# A lower bound that keeps the on-site repulsion, by freezing one spin at a time: 4 electrons in 4 orbitals of the molecule CC(=[SiH2])OCl with its O–C2–Si–H9 dihedral at 135°

The molecule C₂H₅ClOSi (SMILES CC(=[SiH2])OCl, with its heavy atoms numbered from the left), turned about its C2–Si bond so that the dihedral O–C2–Si–H9 is 135° (from 164°). Bond lengths in Å: C2–Si 1.82; C2–O 1.27; O–Cl 2.02. We keep 4 electrons in 4 atom-centred combinations of RHF/6-31G orbitals, and freeze the other 52. They are 1 = p(C2), 2 = p(Si), 3 = p(O), 4 = p(Cl→O). Only the Coulomb integrals (pp|qq) are kept, and the mean field of the others is included in h.

H = Σ h_pq E_pq + ½ Σ (pq|rs) (E_pq E_rs − δ_qr E_ps), where E_pq = a†_p↑ a_q↑ + a†_p↓ a_q↓. It is defined by these rounded integrals, in units of 10 millihartree, with h_pq = h_qp and (pq|rs) = (qp|rs) = (rs|pq). Any others are zero.
h11 = −126, h22 = −86, h33 = −163, h44 = −123, h12 = −9, h13 = −18, h14 = −1, h24 = −1, h34 = 15
(11|11) = 65, (11|22) = 25, (11|33) = 37, (11|44) = 19, (22|22) = 37, (22|33) = 20, (22|44) = 14, (33|33) = 85, (33|44) = 31, (44|44) = 55

Proved bounds are rounded outwards, gaps and percentages come from the printed bounds, and a number after “at most” is rounded up. Means, estimates and other approximate numbers below are rounded one at a time, so a list of them can miss its exact total in the last digit, and one that shows as zero may just be small.

The aim is to bound the lowest energy E of 4 electrons from below, by an argument whose matrices have only one row for each orbital. Write n1 = E_11, T12 = E_12 + E_21 and so on, and |A|² = A†A.

## A trial state

For an upper bound use a Gutzwiller state ψ. Start from the determinant with these molecular orbitals, given as unnormalized combinations of orbitals 1 to 4:
two electrons in each of (20, 15, 17, 0) and (1, 4, −5, 10)
Expand it in occupations of the original orbitals, and multiply each term by g_p for every doubly occupied p, with g = (0.7, 0.4, 0.7, 0.45).
Summing exactly over its 36 determinants gives, for the occupations and the main hops,
⟨n1⟩ ≈ 0.97, ⟨n2⟩ ≈ 0.77, ⟨n3⟩ ≈ 1.11, ⟨n4⟩ ≈ 1.15, ⟨T12⟩ ≈ 1.30, ⟨T13⟩ ≈ 1.22, ⟨T34⟩ ≈ −1.33
The one-electron part of H has the mean −565.74 and the repulsion 175.63, both rounded up, so E ≤ −390.11.

## Dropping the fluctuations

Measure the charges from round values near their means, δn = n − (1, 0.8, 1.1, 1.1), and let W = ½ Σ (pp|qq) δn_p δn_q, summed over all p and q. Then
H − W = −278.07 − 11.9 n1 − 12.5 n2 − 24.9 n3 − 25.7 n4 − 9 T12 − 18 T13 − T14 − T24 + 15 T34
Call the matrix of this one-electron operator F. Its eigenvalues, rounded down and checked exactly, are −45.57, −24.57, −11.12 and 6.24. The Coulomb matrix (pp|qq) is positive definite, so dropping W and filling the lowest levels gives Onsager's bound, E ≥ −278.07 − 2·45.57 − 2·24.57 = −418.35.

That is about 28.24 below the upper bound, and ⟨W⟩ in ψ accounts for 21.18 of it, because hopping keeps the charges fluctuating:
⟨δn1²⟩ ≈ 0.34, ⟨δn2²⟩ ≈ 0.26, ⟨δn3²⟩ ≈ 0.34, ⟨δn4²⟩ ≈ 0.27

## How much on-site repulsion can be kept

The next argument can handle on-site terms ½ u_p δn_p², so take as much of them out of W as leaves the rest a sum of squares. Then Σ u_p c_p² can't exceed Σ (pp|qq) c_p c_q for any charges c that add up to zero. The tightest limits from moving one charge between two orbitals, along with the tightest for each orbital, are
u1 + u2 ≤ 52, u1 + u3 ≤ 76, u2 + u4 ≤ 64
W is smallest on a pattern of charges near c = (−3, 4, 1, −2), which gives the limit 9 u1 + 16 u2 + u3 + 4 u4 ≤ 700.
Each unit of u_p gains about ½ ⟨δn_p²⟩, and the estimates here use unrounded values. Equal values can go up to about 23.3, for an estimated gain of 14.1. By this estimate, it is better to spend where the fluctuation is largest for its coefficient in these limits. Within the limits from every possible c, we maximize a weighted sum of the √(u_p + ū), where ū is the limit for equal values. We try weighting by the fluctuations, and then by how fast each u_p raises the next argument's bound, and keep the u with the higher bound. Tuning numerically gives
u = (24, 15, 35, 29), with an estimated gain of 15.9.
With these values, the rest of W is smallest on a pattern of charges near c = (1, −1, −1, 1), which gives the limit u1 + u2 + u3 + u4 ≤ 106.
The δn add up to zero, so eliminate δn4 from W′ = W − ½ Σ u_p δn_p² and complete the square in each of the others in turn. The weights are about 15, 4.4 and 1.3, all positive, so W′ ≥ 0, and dropping it leaves a Hubbard model.

## Freezing one spin at a time

Let z_p = n_p − 1 and s_pσ = 2 a†_pσ a_pσ − 1, which is ±1. Then ½ u_p z_p² = Δ_p (1 + s_p↑ s_p↓), with Δ = u/4. Following Langer and Mattis, give half of this interaction to each spin. The up electrons then move in a potential ±Δ_p that the down electrons set:
K↑ = Σ M_pq (a†_p↑ a_q↑ − ½ δ_pq), with M_pq = f_pq + δ_pq Δ_p s_p↓,
and likewise for K↓. Off the diagonal, f = F. On it, f_pp = F_pp − u_p z̄_p − μ − v_p, where z̄ = z − δn is roughly the mean of z, and μ is a chemical potential, which is tuned, and usually puts zero between the filled and empty eigenvalues of f, or near a half-filled one. The terms v_p z_p are held back to cancel ones that the squares will produce, so v is adjusted to match those, both before and after the squares are rounded. Take
Δ = (6, 3.75, 8.75, 7.25)
z̄ = (0, −0.2, 0.1, 0.1)
μ = −17
v = (0.8, 2.1, −1.8, −3.2)
Then f has the diagonal (4.3, 5.4, −9.6, −8.4). The constant gains tr F + Σ Δ + ½ Σ u z̄² + μ Σ z, and becomes −278.07 − 75 + 25.75 + 0.62 = −326.7. So
H ≥ K↑ + K↓ − 326.7 + 0.8 z1 + 2.1 z2 − 1.8 z3 − 3.2 z4

For two vectors χ and φ, let C = Σ χ_p a_p↑ and B = Σ (Mφ)_p a_p↑. The s_p↓ commute with every a_q↑, so B†B + BB† is just |Mφ|², and the terms with six fermion operators cancel between these two squares:
|wC + B|² + |wC† − B†|² = w² |χ|² + |Mφ|² + w ([C†, B] + [B†, C])
If the χ and φ run over dual bases, the commutators add up to 4K↑. Since s² = 1, |Mφ|² = φ·Qφ + 2 Σ Δ_p φ_p (fφ)_p s_p↓, where Q = f² + Δ². So, dividing by 4w and adding the two spins,
K↑ + K↓ ≥ −Σ (w |χ|² + φ·Qφ/w)/2 − Σ r_p z_p, with r_p = Δ_p Σ φ_p (fφ)_p/w,
where the unlabelled sums run over the basis, and each member has its own w > 0. Call the first sum the cost. The lower triangle of Q, rounded, is
1: 460
2: −86, 125
3: 80, 147, 718
4: −257, 12, −252, 350

## Choosing the basis

The simplest choice makes χ = φ each orbital in turn, with w = √Q_pp. The cost is then about 21.5 + 11.2 + 26.8 + 18.7 = 78.2, which would give about −404.9 if the terms in z still cancelled. That wastes the off-diagonal part of Q. Replacing the basis vector φ⁽ᵏ⁾ by φ⁽ᵏ⁾ − x φ⁽ʲ⁾, and χ⁽ʲ⁾ by χ⁽ʲ⁾ + x χ⁽ᵏ⁾, keeps the bases dual. To second order it is best at x = Q_jk/(w_j (w_j + w_k)), where it gains Q_jk²/(2 w_j w_k (w_j + w_k)). These are the pairs with a Q_jk that is not rounded to zero, or the twelve largest if there are more, worked out from the unrounded Q.

| j, k | x | estimated gain |
| --- | --- | --- |
| 1, 2 | −0.12 | 0.47 |
| 1, 3 | 0.08 | 0.12 |
| 1, 4 | −0.30 | 2.05 |
| 2, 3 | 0.35 | 0.95 |
| 2, 4 | 0.04 | 0.01 |
| 3, 4 | −0.21 | 1.39 |

No basis can bring the cost below the trace of √Q, which is about 72.2. That is reached when Σ w χχᵀ = √Q, so take the χ from completing squares in √Q, which to first order gives the x above. We choose the basis before the last adjustment of v, and so with a Q slightly different from the one shown. The dual vectors φ form a triangular matrix. Round it to one decimal, move entries below its diagonal by 0.1 where that lowers the cost, and drop those that gain almost nothing. The χ are then the exact duals of the φ, and are shown rounded. Each w is near √(φ·Qφ/|χ|²), and each cost (w |χ|² + φ·Qφ/w)/2 is rounded up.

| φ | χ | φ·Qφ | w | cost |
| --- | --- | --- | --- | --- |
| (1, 0, 0, 0) | (1, −0.1, 0.05, −0.32) | 460.5 | 20 | 22.67 |
| (0.1, 1, 0, 0) | (0, 1, 0.5, 0) | 112.6 | 9.5 | 11.87 |
| (−0.1, −0.5, 1, 0) | (0, 0, 1, −0.2) | 582 | 24 | 24.61 |
| (0.3, −0.1, 0.2, 1) | (0, 0, 0, 1) | 173 | 13 | 13.16 |

They give r ≈ (0.76, 2.04, −1.81, −3.12). Since |z_p| ≤ 1, what is left of Σ (v_p − r_p) z_p is at least −0.19. Hence
E ≥ −326.7 − 22.67 − 11.87 − 24.61 − 13.16 − 0.19 = −399.2
which closes 68% of the gap between Onsager's bound and the upper bound.

## Where the slack is

The lower bound is at most 9.09 below the upper bound. Evaluating each nonnegative part in ψ shows where that slack lies.

| part | slack |
| --- | --- |
| W′, the repulsion that was dropped | 5.29 |
| the squares of the first row | 0.87 |
| the squares of the second row | 0.57 |
| the squares of the third row | 0.98 |
| the squares of the fourth row | 1.18 |
| rounding, and the leftover terms in z | 0.19 |
| rounding of the total and of the rows above | 0.01 |

## Result

So −399.20 ≤ E ≤ −390.11 is proved for this Hamiltonian. The window is 9.09 wide (about 91 millihartree). Diagonalizing in floating point gives E ≈ −390.54, which isn't part of the proof.

# The same method for 4 electrons in 4 orbitals of the molecule CC(=[SiH2])OCl with its O–C2–Si–H9 dihedral at 95°

The molecule C₂H₅ClOSi (SMILES CC(=[SiH2])OCl, with its heavy atoms numbered from the left), turned about its C2–Si bond so that the dihedral O–C2–Si–H9 is 95° (from 164°). Bond lengths in Å: C2–O 1.27; O–Cl 2.02. We keep 4 electrons in 4 atom-centred combinations of RHF/6-31G orbitals, and freeze the other 52. They are 1 = p(C2), 2 = p(Si), 3 = p(O), 4 = p(Cl→O). Only the Coulomb integrals (pp|qq) are kept, and the mean field of the others is included in h.

H = Σ h_pq E_pq + ½ Σ (pq|rs) (E_pq E_rs − δ_qr E_ps), where E_pq = a†_p↑ a_q↑ + a†_p↓ a_q↓. It is defined by these rounded integrals, in units of 10 millihartree, with h_pq = h_qp and (pq|rs) = (qp|rs) = (rs|pq). Any others are zero.
h11 = −124, h22 = −84, h33 = −166, h44 = −126, h12 = −5, h13 = −18, h14 = −2, h23 = 1, h24 = −2, h34 = 16
(11|11) = 61, (11|22) = 25, (11|33) = 36, (11|44) = 20, (22|22) = 37, (22|33) = 21, (22|44) = 14, (33|33) = 84, (33|44) = 31, (44|44) = 54

The aim is to bound the lowest energy E of 4 electrons from below, by an argument whose matrices have only one row for each orbital.

## A trial state

For an upper bound use a Gutzwiller state ψ. Start from the determinant with these molecular orbitals, given as unnormalized combinations of orbitals 1 to 4:
two electrons in each of (2, 1, 2, 0) and (1, 2, −2, 5)
Expand it in occupations of the original orbitals, and multiply each term by g_p for every doubly occupied p, with g = (0.7, 0.3, 0.7, 0.5).
Summing exactly over its 36 determinants gives, for the occupations and the main hops,
⟨n1⟩ ≈ 1.00, ⟨n2⟩ ≈ 0.58, ⟨n3⟩ ≈ 1.19, ⟨n4⟩ ≈ 1.23, ⟨T12⟩ ≈ 1.09, ⟨T13⟩ ≈ 1.39, ⟨T34⟩ ≈ −1.19
The one-electron part of H has the mean −577.889 and the repulsion 185.916, both rounded up, so E ≤ −391.97.

## Dropping the fluctuations

Measure the charges from round values near their means, δn = n − (1, 0.6, 1.2, 1.2), and let W = ½ Σ (pp|qq) δn_p δn_q, summed over all p and q. Then
H − W = −288.56 − 11.3 n1 − 13.3 n2 − 21.4 n3 − 22.6 n4 − 5 T12 − 18 T13 − 2 T14 + T23 − 2 T24 + 16 T34
Its eigenvalues, rounded down and checked exactly, are −42.74, −22.05, −11.45 and 7.62. The Coulomb matrix (pp|qq) is positive definite, so dropping W and filling the lowest levels gives Onsager's bound, E ≥ −288.56 − 2·42.74 − 2·22.05 = −418.14.

That is about 26.17 below the upper bound, and ⟨W⟩ in ψ accounts for 21.54 of it, because hopping keeps the charges fluctuating:
⟨δn1²⟩ ≈ 0.36, ⟨δn2²⟩ ≈ 0.26, ⟨δn3²⟩ ≈ 0.35, ⟨δn4²⟩ ≈ 0.30

## How much on-site repulsion can be kept

The next argument can handle on-site terms ½ u_p δn_p², so take as much of them out of W as leaves the rest a sum of squares. Then Σ u_p c_p² can't exceed Σ (pp|qq) c_p c_q for any charges c that add up to zero. The tightest limits from moving one charge between two orbitals, along with the tightest for each orbital, are
u1 + u2 ≤ 48, u1 + u3 ≤ 73, u2 + u4 ≤ 63
W is smallest on a pattern of charges near c = (−3, 3, 1, −1), which gives the limit 9 u1 + 9 u2 + u3 + u4 ≤ 454.
Equal values can go up to about 22.5, for an estimated gain of 14.3. Tuning numerically gives
u = (25, 12, 35, 31), with an estimated gain of 16.9.
With these values, the rest of W is smallest on a pattern of charges near c = (1, −1, −1, 1), which gives the limit u1 + u2 + u3 + u4 ≤ 106.
The δn add up to zero, so eliminate δn4 from W′ = W − ½ Σ u_p δn_p² and complete the square in each of the others in turn. The weights are about 9.5, 4.8 and 0.86, all positive, so W′ ≥ 0, and dropping it leaves a Hubbard model.

## Freezing one spin at a time

Take
Δ = (6.25, 3, 8.75, 7.75)
z̄ = (0, −0.4, 0.2, 0.2)
μ = −15
v = (0.5, 1.9, −2.2, −3.7)
Then f has the diagonal (3.2, 4.6, −11.2, −10.1). The constant gains tr F + Σ Δ + ½ Σ u z̄² + μ Σ z, and becomes −288.56 − 68.6 + 25.75 + 2.28 = −329.13. So
H ≥ K↑ + K↓ − 329.13 + 0.5 z1 + 1.9 z2 − 2.2 z3 − 3.7 z4

The lower triangle of Q, rounded, is
1: 402
2: −53, 60
3: 107, 51, 783
4: −264, 37, −307, 426

## Choosing the basis

The simplest choice makes χ = φ each orbital in turn, with w = √Q_pp. The cost is then about 20.1 + 7.8 + 28.0 + 20.6 = 76.5, which would give about −405.6 if the terms in z still cancelled. That wastes the off-diagonal part of Q. These are the pairs with a Q_jk that is not rounded to zero, or the twelve largest if there are more, worked out from the unrounded Q.

| j, k | x | estimated gain |
| --- | --- | --- |
| 1, 2 | −0.10 | 0.32 |
| 1, 3 | 0.11 | 0.21 |
| 1, 4 | −0.32 | 2.07 |
| 2, 3 | 0.19 | 0.17 |
| 2, 4 | 0.17 | 0.15 |
| 3, 4 | −0.23 | 1.68 |

No basis can bring the cost below the trace of √Q, which is about 71.3. That is reached when Σ w χχᵀ = √Q, so take the χ from completing squares in √Q, which to first order gives the x above.

| φ | χ | φ·Qφ | w | cost |
| --- | --- | --- | --- | --- |
| (1, 0, 0, 0) | (1, −0.1, 0.07, −0.334) | 402 | 19 | 21.29 |
| (0.1, 1, 0, 0) | (0, 1, 0.3, 0.14) | 53.6 | 6.9 | 7.72 |
| (−0.1, −0.3, 1, 0) | (0, 0, 1, −0.2) | 737 | 27 | 27.69 |
| (0.3, −0.2, 0.2, 1) | (0, 0, 0, 1) | 215 | 15 | 14.67 |

They give r ≈ (0.5631, 1.9474, −2.1915, −3.6683). Since |z_p| ≤ 1, what is left of Σ (v_p − r_p) z_p is at least −0.16. Hence
E ≥ −329.13 − 21.29 − 7.72 − 27.69 − 14.67 − 0.16 = −400.66
which closes 67% of the gap between Onsager's bound and the upper bound.

## Where the slack is

The lower bound is at most 8.69 below the upper bound.

| part | slack |
| --- | --- |
| W′, the repulsion that was dropped | 4.69 |
| the squares of the first row | 0.79 |
| the squares of the second row | 0.48 |
| the squares of the third row | 0.78 |
| the squares of the fourth row | 1.75 |
| rounding, and the leftover terms in z | 0.18 |
| rounding of the total and of the rows above | 0.02 |

## Result

So −400.66 ≤ E ≤ −391.97 is proved for this Hamiltonian. The window is 8.69 wide (about 87 millihartree). Diagonalizing in floating point gives E ≈ −392.35, which isn't part of the proof.